Finite-size gap criteria for a qutrit chain with a matrix-product ground state

On an infinite chain with the states |0⟩, |1⟩, |2⟩, Ω has amplitudes ⋯A(s₁)A(s₂)⋯, where
A(0) = [[1,0], [0,−2]]
A(1) = [[0,1], [−1,0]]
A(2) = [[2,0], [0,2]]
In H = Σhᵢ, each h projects 2 adjacent sites on the kernel of their density matrix in Ω. Bound the bulk gap Δ.

All bounds are rounded outwards (lower ones down, upper ones up). The percentage width comes from the printed bounds.

The entries of A(s₁)A(s₂) give the 2-site states that occur in Ω:
(1,1): |00⟩ + 2|02⟩ − |11⟩ + 2|20⟩ + 4|22⟩
(1,2): |01⟩ − 2|10⟩ + 2|12⟩ + 2|21⟩
(2,1): 2|01⟩ − |10⟩ − 2|12⟩ − 2|21⟩
(2,2): 4|00⟩ − 4|02⟩ − |11⟩ − 4|20⟩ + 4|22⟩
They span 4 of 9 dimensions. Products of length 2 span all 2×2 matrices and 3 sites have exactly 4 zero-energy states. So on any longer stretch those differ only by their end indices, and Ω is the infinite chain's only one. The range of h is the orthogonal complement, spanned by these orthogonal vectors (squared norms in brackets):
φ₁ = |02⟩ − |20⟩ (2); φ₂ = 4|11⟩ + |22⟩ (17); φ₃ = 68|00⟩ + 17|02⟩ + 8|11⟩ + 17|20⟩ − 32|22⟩ (6290)
φ₄ = |12⟩ − |21⟩ (2); φ₅ = 4|01⟩ + 4|10⟩ + |12⟩ + |21⟩ (34)

H² is H plus anticommutators, and only those of overlapping terms can be negative. Projectors obey {h₁,h₂} ≥ −c(h₁ + h₂), where c² is the largest eigenvalue x < 1 of h₁h₂. Its distinct blocks with such an x above 0, with the inner products of the unnormalized vectors:
φ₁|0⟩, φ₁|2⟩, φ₂|0⟩, φ₂|2⟩, φ₃|0⟩, φ₃|2⟩, φ₄|1⟩, φ₅|1⟩ against |0⟩φ₁, |2⟩φ₁, |0⟩φ₂, |2⟩φ₂, |0⟩φ₃, |2⟩φ₃, |1⟩φ₄, |1⟩φ₅: [[−1,0,0,0,17,−68,0,0], [0,−1,1,0,−32,−17,0,0], [0,−1,0,0,0,17,0,16], [0,0,0,1,0,−32,4,4], [−17,32,0,0,4913,612,0,32], [68,17,17,−32,612,1313,8,8], [0,0,0,−4,0,−8,−1,1], [0,0,16,4,32,8,−1,17]]; x = 0.350
φ₁|1⟩, φ₂|1⟩, φ₃|1⟩, φ₄|0⟩, φ₄|2⟩, φ₅|0⟩, φ₅|2⟩ against |1⟩φ₁, |1⟩φ₂, |1⟩φ₃, |0⟩φ₄, |2⟩φ₄, |0⟩φ₅, |2⟩φ₅: [[0,0,0,−1,0,1,−4], [0,16,32,0,−1,0,1], [0,32,64,−17,32,289,36], [−1,0,17,0,0,0,−4], [0,1,−32,0,−1,0,−1], [−1,0,289,0,0,16,4], [4,1,36,4,1,4,1]]; x = 0.396
So c ≤ 0.63: H² ≥ (1 − 2c)H has coefficient −0.26 and fails.

Finite-size criteria. Let εₘ be the least nonzero level of m consecutive terms. Here ε₅ ≥ 0.1192, so for weights wⱼ the translates of (Σwⱼhⱼ)² sum to at least ε₅(Σwⱼ)²H/5, by Cauchy–Schwarz. That sum counts the products of terms n apart with weight qₙ = Σwⱼwⱼ₊ₙ. Compared with q₁H², it lacks only products of commuting terms, which are ≥ 0, and h² = h bounds its excess.
Knabe's flat weights: w = (1, 1, 1, 1, 1), q = (5, 4, 3, 2, 1), so 4H² + H ≥ (5²/5)·0.1192H, which is empty unless ε₅ > 1/5.
Gosset and Mozgunov's j(m + 1 − j): w = (5, 8, 9, 8, 5), q = (259, 224, 154, 80, 25), so 224H² + 35H ≥ (35²/5)·0.1192H, which is empty unless ε₅ > 1/7.

The transfer map E(X) = ΣA(s)XA(s)ᵀ is [[5,1], [1,8]] on X₁₁,X₂₂ and [[2,−1], [−1,2]] on X₁₂,X₂₁. From (x − 1)(x − 3)(x² − 13x + 39) = 0 its top eigenvalue is λ = (13 + √13)/2, with left eigenvector L = diag(1, 3.303) and right R = diag(1, 3.303). The next in modulus is 4.70, so the correlation length is 1.76.

Upper bound. Superpose, with phases zˣ = e^(ikx), the states in which site x has B in place of A, where B(0) = 2e₁₁, B(1) = e₁₂, B(2) = 4e₁₁ in matrix units eᵢⱼ. A term of H feels only the copies with B under it, and each φ with N ≠ 0 contributes (from unrounded λ, L and R, here and below):
φ | N = ⟨φ|BA + zAB⟩ | tr(N†LNR)/‖φ‖²
φ₂ | (4+8z)e₁₁ − 4ze₂₂ | 14.973 + 3.7647 cos k
φ₃ | (8+16z)e₁₁ − 8ze₂₂ | 0.16187 + 0.040700 cos k
φ₄ | (−2−2z)e₁₂ − 4ze₂₁ | 39.633 + 13.211 cos k
φ₅ | (6+6z)e₁₂ − 12ze₂₁ | 20.982 + 6.9941 cos k
The sum 75.750 + 24.011 cos k, over λ²tr(LR) = 820.91, is the energy per site: 0.12152 at k = 0. Less their component 0.135 along Ω, copies 0,1,2,3 sites apart overlap by 0.218, 0.144, 0.0814, 0.0461, and the Fourier sum of all overlaps is the squared norm per site, 0.88053. So Δ ≤ 0.139. The single mode Σₓe^(ikx)(Oₓ − ⟨O⟩)Ω with O = |2⟩⟨1| and k = 0 gives 0.406. Optimizing B on 1, 2, 3, 4, 5 sites (8, 24, 72, 216, 648 parameters, 2 s) gives Δ ≤ 0.136, 0.130, 0.127, 0.125, 0.124 at k = 0.

The lower bounds from each length follow, but no length makes a finite-size criterion positive. A semidefinite program also finds a γ for which H² − γH splits into positive m-term pieces and positive distant products, so Δ ≥ γ.
m | largest matrix | εₘ ≥ | unknowns in the program | γ | seconds
2 | 14 | 0.3703 | 9 | fails (≈ −0.16) | 0.01
3 | 41 | 0.2283 | 144 | 0.0217 | 0.06
4 | 122 | 0.1538 | 1521 | 0.0548 | 2
5 | 365 | 0.1192 | – | not run | 0.1

So 0.0548 ≤ Δ ≤ 0.124, a width of 56% of the upper bound.

Multiplying A(0) by t and rebuilding h gives these brackets, from γ on 4 terms and B on 4 sites:
t | correlation length | Δ
1/3 | 9.79 | 0.00298 to 0.00498
1/2 | 4.25 | 0.0171 to 0.0242
1 | 1.76 | 0.0548 to 0.125
2 | 1.07 | 0.00975 to 0.177
3 | 1.02 | 0 to 0.0572